Lower bounds from spin-reflection positivity for a C₁₂H₁₂ non-Kekulé diradical with one square in the Pariser–Parr–Pople model

The molecule is C₁₂H₁₂, with the SMILES [CH2]C=CC1=CC(C=CC([CH2])=C)=C1. Its 12 carbons, numbered in that order, have one π orbital each, and the 12 bonds are 1–2–…–10, 4–12, 6–12 and 9–11. The Hamiltonian is H = −t Σ hᵢⱼ + U Σ nᵢ↑nᵢ↓ + Σ Vᵢⱼ(nᵢ − 1)(nⱼ − 1), where hᵢⱼ = Σσ (c†ᵢσ cⱼσ + h.c.) hops along a bond. Here t = 2.4 eV and U = 8 eV. The geometry is idealized as flat, with bonds of 1.4 Å, regular rings, radial bonds from the rings and 120° angles in the chains; 1–2–3–4, 2–3–4–5, 12–6–7–8, 6–7–8–9 and 7–8–9–11 are trans. The last sum has each pair of atoms once. At r Å apart, Vᵢⱼ is the screened form U/(2√(1 + 0.6117r²)) rounded to 0.01 eV, which at the shortest distances gives 2.70 eV at 1.40 Å, 2.17 eV at 1.98 Å and 1.87 eV at 2.42 Å.

E(M) is the lowest energy of this finite lattice model with 12 π electrons and Sᶻ = M, that is, with total spin at least M. We certify these energies and the spin gap.

Bounds are rounded outwards (lower ones down, upper ones up), unless marked ≈. Differences and percentages come from the printed numbers.

Atoms 1, 3, 5, 7, 9 and 12 form one sublattice, against six in the other, and we start from half the difference, M = 0. Exchange particles and holes for the down spins, with a sign on one sublattice. A state becomes a 924×924 matrix W, indexed by the occupations a of six up electrons and b of six down holes. H acts as L(W) = TW + WT + D∘W, where T is the spinless hopping, ∘ multiplies entries, and D(a, b) = ½Σᵢⱼ Vᵢⱼ(aᵢ − bᵢ)(aⱼ − bⱼ) with Vᵢᵢ = 8 eV. Moving one electron from atom 1 to 2 costs D = 8 − 2.7 = 5.3 eV. The matrix V has no eigenvalue below 4.62 eV, so the cross term −a·Vb is minus a Gram matrix.

Replacing a Hermitian W by |W| can't raise that term and changes no other, so some lowest state has W₀ ⪰ 0 (Lieb). If W ≻ 0 and L(W) ⪰ eW, then E(0) tr(W₀W) = tr(W₀L(W)) ≥ e tr(W₀W). This matrix form of Barta's bound needs only 924×924 factorizations for 853,776 amplitudes. The Hückel levels are ±5.5425, ±4.4543, ±3.5612, ±2.2918, ±0.7903 and 0 (twice) eV. W = 1 has L(W) = 2T, so the lowest six give e ≈ 2×(−16.6401) = −33.2802 eV. The best determinant found gives −19.47002 eV and a converged Lanczos vector −21.14950 eV. Errors below are measured from the latter, as shares of the correlation energy between the two, 1.67948 eV.

The matrix exp(−βT) is a projected spin-density-wave state, and multiplying its entries by exp(−gD), a Jastrow factor, keeps it positive (β and g are in 1/eV). With tr W² = 1 and δ = 10⁻⁷ added to the diagonal, the largest e and the Rayleigh quotient bracket E(0) (a dash is below −100):

β | g = 0 | g = 0.02 | g = 0.05 | g = 0.07 | g = 0.1
0.2 | [−23.8, −17.8] | [−24.2, −17.2] | [−25.0, −16.0] | [−25.5, −15.1] | [−26.3, −13.6]
0.4 | [–, −19.8] | [−59, −20.18] | [−22.8, −20.17] | [−22.7, −19.8] | [−23.5, −18.9]
0.5 | [–, −19.6] | [−88, −20.24] | [−26.7, −20.60] | [−22.3, −20.50] | [−22.9, −19.8]
1 | [–, −18.6] | [–, −19.6] | [−53, −20.56] | [−39, −20.84] | [−30.6, −20.76]
2 | [–, −18.1] | [–, −19.2] | [−80, −20.24] | [−62, −20.61] | [−49, −20.67]
5 | [–, −17.9] | [–, −19.0] | [–, −20.0] | [−80, −20.45] | [−68, −20.55]

The best lower bound here, at β = 0.5 and g = 0.07, errs by 69%, and the best upper bound, at β = 1 and g = 0.07, by 18%. The latter state's own lower bound is worse than that of W = 1. Lanczos vectors grown from W = 1 needn't be positive, so δ is tuned for their lower bounds.

steps | least eigenvalue of W | δ | E(0) ≥ | error | E(0) ≤ | error
4 | −0.02 | 0.03 | −25.25 | 244% | −17.733 | 203%
8 | −0.006 | 0.03 | −23.03 | 112% | −20.750 | 24%
12 | −0.003 | 0.03 | −25.15 | 238% | −21.051 | 5.9%
16 | −0.001 | 0.01 | −24.21 | 182% | −21.127 | 1.3%
24 | −10⁻⁴ | 0.001 | −22.23 | 64% | −21.14895 | 0.033%
32 | −2×10⁻⁵ | 3×10⁻⁴ | −21.44 | 17% | −21.14948 | 0.0012%

After 104 Lanczos steps, W's eigenvalues begin 0.592, 0.592, 0.198, 0.198 and 0.166, and six of the 924 are below 10⁻⁷. With δ = 10⁻⁹ it proves −21.14951 ≤ E(0) ≤ −21.14950 eV, in 14 s. Other sectors go the same way.

M | size of W | free electrons | E(M) ≥ | E(M) ≤ | E(M) − E(M − 1)
0 | 924 | −33.2802 | −21.1496 | −21.1495 | –
1 | 792 | −33.2802 | −21.0921 | −21.0920 | [0.0574, 0.0576]
2 | 495 | −31.6996 | −20.1677 | −20.1676 | [0.9243, 0.9245]
3 | 220 | −27.1160 | −17.1756 | −17.1755 | [2.9920, 2.9922]
4 | 66 | −19.9936 | −12.7116 | −12.7115 | [4.4639, 4.4641]
5 | 12 | −11.0850 | −7.0678 | −7.0677 | [5.6437, 5.6439]
6 | 1 | 0.0000 | 0.0000 | 0.0000 | [7.0677, 7.0678]

So the ground state is a singlet, and the lowest state of higher spin is 0.0574 to 0.0576 eV above it, against 0.0000 eV for free electrons.